The order of the low levels of CH₃⁷⁺ (line with spacings R, 2R and R, R = 1 bohr)

Two electrons move in the continuum around fixed nuclei: C, H(1), H(2) and H(3) lie on a line in that order, with spacings R, 2R and R, where R = 1. In atomic units Ĥ = h₁ + h₂ + 1/r₁₂, with h = −∇²/2 − 6/r_C − 1/r_H(1) − 1/r_H(2) − 1/r_H(3). Energies omit the nuclear repulsion, 1/1 + 6/1 + 1/2 + 1/3 + 6/3 + 6/4 ≈ 11.333. The point group is C∞v, of whose rotations about the z axis only multiples of 45° are used to sort the states. Levels are numbered 1¹Σ⁺, 2¹Σ⁺, … in each sector. How much of their order can be proved?

Bounds are rounded outwards (lower ones down, upper ones up). Gaps come from the printed numbers.

The states of h below −1.88 are counted by the eigenvalues above 1 of its Birman–Schwinger kernel. Expanding that in 2024 Sturmians, with a bound on the rest, shows that eigenvalue number 29 is at most 0.992, so there are only 28: 10×σ + 5×π + 3×δ + φ. Gaussian orbitals |i⟩ approximate those, and 3×π + 6×σ + δ more allow for correlation. Bounds on their residuals prove h ≥ Σ eᵢ|i⟩⟨i| − 1.88(1 − P), where P projects on all 42. These are the main ones used below, with their radius about the centre of charge, their mean inverse distance from each kind of centre (which shows where they sit) and their e:

orbital | √⟨r²⟩ | ⟨1/r_C⟩ | ⟨1/r_H(1)⟩ | ⟨1/r_H(2)⟩ | ⟨1/r_H(3)⟩ | e
1σ | 0.931 | 6.01 | 1.00 | 0.33 | 0.25 | −19.620
2σ | 0.793 | 1.48 | 1.75 | 0.42 | 0.30 | −6.762
1π | 1.20 | 1.54 | 0.90 | 0.34 | 0.25 | −5.957
3σ | 1.59 | 1.55 | 0.66 | 0.29 | 0.22 | −5.665
4σ | 1.7 | 0.67 | 0.87 | 0.92 | 0.55 | −4.046
5σ | 2.1 | 0.64 | 0.87 | 0.82 | 0.67 | −3.461
2π | 1.6 | 0.75 | 0.81 | 0.44 | 0.31 | −3.449

Without repulsion a configuration has its bare energy, the sum of its e. A state with an electron outside P is only known to lie above −19.620 − 1.88 = −21.500, a ceiling on every bound from these orbitals. Bazley's projection restores part of the repulsion: by Cauchy–Schwarz, 1/r₁₂ is at least the operator that is (Q r₁₂ Q)⁻¹ on a set Q of configurations and 0 elsewhere, so that replacement lowers every level. Here Q holds all 1764 products, and the true Ĥ in the same space gives upper bounds (72 s). Each gap is relative to the level's distance below the one-electron ion at −19.586.

level | leading configuration (uncertified) | its bare energy | lower | upper | gap
1¹Σ⁺ | (1σ)² 99% | −19.620 − 19.620 = −39.240 | −35.883 | −35.570 | 2.0%
1³Σ⁺ | 1σ 2σ 97% | −19.620 − 6.762 = −26.382 | −25.196 | −25.149 | 0.84%
2¹Σ⁺ | 1σ 2σ 96% | −19.620 − 6.762 = −26.382 | −25.059 | −24.985 | 1.4%
1³Π | 1σ 1π 97% | −19.620 − 5.957 = −25.577 | −24.276 | −24.225 | 1.1%
1¹Π | 1σ 1π 96% | −19.620 − 5.957 = −25.577 | −24.157 | −24.083 | 1.6%
2³Σ⁺ | 1σ 3σ 97% | −19.620 − 5.665 = −25.285 | −24.102 | −24.053 | 1.1%
3¹Σ⁺ | 1σ 3σ 95% | −19.620 − 5.665 = −25.285 | −23.950 | −23.870 | 1.9%
3³Σ⁺ | 1σ 4σ 86% | −19.620 − 4.046 = −23.666 | −23.149 | −23.102 | 1.3%
4¹Σ⁺ | 1σ 4σ 82% | −19.620 − 4.046 = −23.666 | −23.131 | −23.081 | 1.4%
4³Σ⁺ | 1σ 5σ 68% | −19.620 − 3.461 = −23.081 | −22.467 | −22.414 | 1.9%
5¹Σ⁺ | 1σ 5σ 72% | −19.620 − 3.461 = −23.081 | −22.436 | −22.374 | 2.2%
2³Π | 1σ 2π 93% | −19.620 − 3.449 = −23.069 | −22.404 | −22.349 | 2.0%
2¹Π | 1σ 2π 92% | −19.620 − 3.449 = −23.069 | −22.388 | −22.328 | 2.2%

The same calculation puts every other level at −22.278 or above, so exactly 5·1 + 2·2 + 4·3 + 2·6 = 33 states lie lower, counting each level's spin and spatial degeneracy. The proved order is 1¹Σ⁺ < 1³Σ⁺ < 2¹Σ⁺ < 1³Π < {1¹Π, 2³Σ⁺} < 3¹Σ⁺ < {3³Σ⁺, 4¹Σ⁺} < {4³Σ⁺, 5¹Σ⁺, 2³Π, 2¹Π}, with chains of overlapping enclosures in braces. Within braces, 4³Σ⁺ lies below 2³Π and 2¹Π.

Separate Temple–Lehmann bounds with correlated Gaussians, listed only where they beat Bazley's and at least halve the gap, narrow 1¹Σ⁺ to [−35.5798142, −35.5797996], 1³Σ⁺ to [−25.151166, −25.150613], 2¹Σ⁺ to [−24.9920, −24.9879], 1³Π to [−24.22921, −24.22711] and 3¹Σ⁺ to [−23.8808, −23.8742].

Where one configuration makes up at least half of both a triplet and a singlet of the same symmetry, the best of these enclosures test Hund's rule. The means are those of the pure configuration in each spin:

configuration | levels | ⟨r₁₂⟩ | ⟨1/r₁₂⟩ | singlet − triplet | lower level
1σ 2σ | 1³Σ⁺, 2¹Σ⁺ | 0.948, 0.915 | 1.25, 1.47 | [0.158613, 0.163266] | triplet
1σ 1π | 1³Π, 1¹Π | 0.874, 0.827 | 1.38, 1.60 | [0.07011, 0.14621] | triplet
1σ 3σ | 2³Σ⁺, 3¹Σ⁺ | 0.963, 0.936 | 1.24, 1.50 | [0.1722, 0.2278] | triplet
1σ 4σ | 3³Σ⁺, 4¹Σ⁺ | 2.16, 2.15 | 0.614, 0.664 | [−0.029, 0.068] | undecided
1σ 5σ | 4³Σ⁺, 5¹Σ⁺ | 2.28, 2.28 | 0.628, 0.647 | [−0.022, 0.093] | undecided
1σ 2π | 2³Π, 2¹Π | 1.69, 1.68 | 0.726, 0.753 | [−0.039, 0.076] | undecided